Exactly solvable pieces for the spin-1 Heisenberg model on the hyperoctagon lattice

Spins 1 sit on the infinite hyperoctagon lattice (the cubic three-coordinated net (10,3)-a). Its 3D cell has four sites (A1 to A4), and A3(0,1,0) is A3 shifted by (0,1,0) cells. Each cell's six bonds are equivalent, with J = 1: A1–A2, A1–A3(0,1,0), A1–A4(0,0,−1), A2–A3, A2–A4, A3–A4(1,0,0).
H = Σ J Sᵢ·Sⱼ counts each bond once, with ħ = 1. Bound the ground-state energy per site, e.

Decimal bounds are rounded outwards (lower ones down, upper ones up). Gaps and percentages come from the printed numbers.

Let c be the mean of ⟨S·S⟩ over the bonds. There are 3/2 bonds per site, so e = (3/2)c. An operator inequality on a small piece, averaged over its symmetry copies, constrains c in any state. Minimizing e under such constraints gives a lower bound. A piece's sites are numbered as listed, and a sum of spins shares its letter with its quantum number.

Single bonds allow −2 ≤ c ≤ 1, so e ≥ −3, with the optimum c = −2.

Stars.
(a) On the three-arm star {A1, A2, A3(0,1,0), A4(0,0,−1)}, K = S₂+S₃+S₄ and T = S₁+K give S₁·K = (1/2)T(T+1) − (1/2)K(K+1) − 1, with minimum −4 at (K, T) = (3, 2) (next −3 at (2, 1), then −2 at (1, 0)). Its three bonds give 3c ≥ −4, which the last optimum's −6 violates.
By (a), e = (1/2)(3c) ≥ −2, now at c = −4/3.

Trial states give upper bounds.
Put A2 down and A1, A3 and A4 up, reversing with each step along the first, second or third axis. Then 6 of 6 bonds are antiparallel, so c = −1 and e ≤ −3/2 = −1.5.
On each antiparallel bond, with i up and j down, now apply exp(−2iθ SˣᵢSʸⱼ), and write s = sin θ, u = cos θ. These gates commute, and a partner of spin S shortens a site's mean spin by u^(2S). Summing 2S over a site's partners gives m = 6. With g = uᵐ⁻¹, a gated bond's ⟨S·S⟩ is multiplied by gᵢgⱼ + s(gᵢ + gⱼ):
  c = −u¹⁰ − 2su⁵
At s = 0.18, c ≈ −1.1797 and e ≤ −1.7695.

Each row keeps the pieces above it, except in the last column. Gaps run from the exact fractions above to the −1.7695 of the gated state, relative to its magnitude.
pieces added | inequalities kept for these pieces (the strongest for each left side) | e ≥ | gap | e ≥ from these and single bonds
single bonds | 2 | −3.0000 | 70% | −3.0000
stars | 1 | −2.0000 | 13% | −2.0000

So −2.0000 ≤ e ≤ −1.7695.